Second-order bounds on the dipole moment μ_z of BeBr

BeBr has a bond of 1.98 Å, with z pointing from Be to Br. Ĥ is the Coulomb Hamiltonian of 9 electrons (30 more are frozen) in 8 orbitals: 8σ² 9σ² 4π⁴ 10σ¹ of Hartree–Fock (ROHF) in cc-pVTZ, and the 3 virtual combinations closest to the ANO-RCC-MB space. Its rounded integrals define a finite-basis problem, not the continuum one. Energies are in Eh, with totals counted from E(ROHF) = −2587.131 Eh. The spin-averaged Fock levels are 8σ −1.003 (84% on Br), 9σ −0.505 (85% on Br), 4π −0.430 (93% on Br), 10σ −0.135 (99% on Be), 5π 0.115 (93% on Be) and 11σ 0.327 (71% on Be). Percentages are uncertified weights of orbitals on atoms and, below, of vectors in excitations i → a of the ROHF determinant (only the largest are listed).

ψ is the lowest of 616 ²A₁ states (in C₂v), and A is the dipole moment μ_z, Σqz over all charges q, about the centre of nuclear charge (in D). Operators are projected on these states. Enclose ⟨A⟩ in ψ with a width quadratic in the error of the trial states φ: Ritz vectors in the Hartree–Fock determinant's Krylov spaces. A sharp floor under the second level may be used. Bounds are rounded outwards. Widths are taken from the printed bounds; other table entries, intermediate steps and diagnostics use unrounded values.

As exceptions, shares of the width and ratios quoted in the text come from the printed numbers. The bound s on the sine of φ's angle to ψ is rounded up.

The one-electron matrix of A has the rounded eigenvalues −3.86, −0.88 (×2), 1.14, 5.82, 8.74 (×2), 12.69, and the frozen electrons add −10.24. Filling the unrounded ones from either end with 5 up spins and 4 down spins gives A₋ = −13.4 ≤ A ≤ A₊ = 62.9. The second ²A₁ level (46% 9σ → 10σ), rounded down, is β = 0.229. A verified Cholesky factorization of Ĥ − β plus a rank-one term proves that only ψ lies below it (this step needs the whole matrix, and is not timed below). Let E and a be the means in φ, r = (Ĥ − E)φ, σ = ‖r‖ and f = (A − a)φ. By Temple and Eckart, the sine of φ's angle to ψ is at most s = σ/√(σ² + (β − E)²).

For x ⊥ φ, subtracting [Ĥ, |x⟩⟨φ| − |φ⟩⟨x|] from A leaves ⟨A⟩ unchanged since ψ is an eigenstate (the hypervirial theorem). In φ, the mean becomes a′ = a − 2⟨r, x⟩ and the spread ρ = ‖f − Kx‖, where K is Ĥ − E projected off φ. Splitting ψ along and across φ then puts ⟨A⟩ between a′ ∓ 2sρ + s²(A∓ − a′ ∓ 2σ‖x‖), and solving Kx ≈ f removes the term linear in s.

Krylov 8 has E = −0.0175 and σ = 0.008833, so s = 0.008833/√(0.008833² + 0.2465²) ≈ 0.0359. It has a = −0.5568, ‖f‖ = 6.031 and ⟨r, f⟩ = 0.00326. On f, K has mean 0.46194 and root mean square 0.48061, so the best multiple is x = (0.46194/0.48061²) f = 2.00 f, with ρ = 6.031×√(1 − (0.46194/0.48061)²) ≈ 1.66. With x minimizing ρ among m vectors f, Kf, …:
m | ms | ρ | ‖x‖ | a′ | 2sρ | lower | upper
0 | – | 6.03 | 0 | −0.5568 | 0.432 | −1.01 | −0.04
1 | 4 | 1.66 | 12.1 | −0.5698 | 0.119 | −0.71 | −0.36
2 | 13 | 1.41 | 12.4 | −0.5675 | 0.101 | −0.69 | −0.38
4 | 22 | 0.583 | 13.9 | −0.5603 | 0.0418 | −0.62 | −0.43
8 | 32 | 0.134 | 14.3 | −0.5574 | 0.00962 | −0.59 | −0.46
16 | 46 | 0.00406 | 14.4 | −0.5561 | 0.000291 | −0.574 | −0.474
32 | 67 | 1.80×10⁻⁶ | 14.4 | −0.5561 | 1.29×10⁻⁷ | −0.573 | −0.474

At m = 16 the bounds are −0.5561 − 0.000291 − 0.00128×(12.84 + 0.25) and −0.5561 + 0.000291 + 0.00128×(63.46 + 0.25). The two terms in ρ are then 0.58% of the width, against 89% at m = 0. The last x is 52% 4π → 5π, 18% 10σ → 11σ and 14% 9σ → 11σ, and its largest contributions to a′ − a are 0.020 (4π → 5π), −0.016 (9σ → 11σ) and −0.016 (10σ → 11σ).

Diagonalization gives −0.5556, from which these errors are counted. Each row uses the first m within 15% of its best width, and the last column divides its width by 0.584, the distance from ROHF's −1.140 to the uncertified true −0.556 (A₋ or A₊ marks a bound no better than that):
φ | dimension | σ | s | error of a | of the last a′ | width at m = 0 | m used | lower | upper | relative width
ROHF | 1 | 0.131 | 0.497 | −0.58 | −0.050 | 33 | 2 | −7 | 18 | 43
Krylov 2 | 2 | 0.0604 | 0.242 | −0.49 | −0.017 | 11 | 8 | −1.6 | 3.3 | 8.4
Krylov 4 | 4 | 0.0298 | 0.121 | −0.25 | −0.013 | 4.1 | 8 | −0.9 | 0.4 | 2.2
Krylov 6 | 6 | 0.0177 | 0.0719 | −0.065 | −0.0034 | 2.2 | 8 | −0.66 | −0.21 | 0.77
Krylov 8 | 8 | 0.00883 | 0.0359 | −0.0012 | −0.00052 | 0.97 | 16 | −0.574 | −0.474 | 0.17
Krylov 12 | 12 | 0.00152 | 0.00618 | 0.0049 | −9.6×10⁻⁶ | 0.16 | 16 | −0.5562 | −0.5531 | 0.0053

From Krylov 2 to Krylov 12, s falls 39-fold, the plain width 69-fold and the corrected one 1600-fold. The ROHF value, −1.14003, is first excluded by Krylov 4, and Krylov 12 proves that correlation in this space raises ⟨A⟩ by 0.5838 to 0.5870 D. ⟨A⟩ is negative, as Krylov 6 is the first to prove, so that the Br end is the negative one. Of the uncertified shift, 0.584, changes of occupation (chiefly 9σ −0.016, 4π −0.022, 10σ −0.003, 5π +0.029 and 11σ +0.014) supply 0.280. The other 0.304 is off-diagonal, A_pq times the density matrix, with its largest terms from 4π–5π (4×2.08×0.0431 ≈ 0.36), 10σ–11σ (2×2.70×(−0.0174) ≈ −0.094) and 9σ–10σ (2×1.49×0.0221 ≈ 0.066).

Changing Be–Br from 1.98 Å, with new orbitals, Krylov 12 gives:
Be–Br | ROHF | range | s | m | ρ | a′ | lower | upper
1.70 Å | 0.17 | [−12.5, 55.9] | 0.0033 | 16 | 0.0018 | 0.64897 | 0.64881 | 0.64959
2.30 Å | −2.8 | [−14.7, 71.1] | 0.020 | 16 | 0.014 | −2.002 | −2.008 | −1.974
2.70 Å | −5 | [−16.4, 81.6] | 0.088 | 16 | 0.096 | −3.48 | −3.60 | −2.80
3.20 Å | −7.75 | [−19, 96] | 0.49 | 8 | 1.8 | −4 | −10 | 22

So ⟨A⟩ falls at each step up to 2.70 Å, and it has opposite signs at 1.70 Å and 1.98 Å.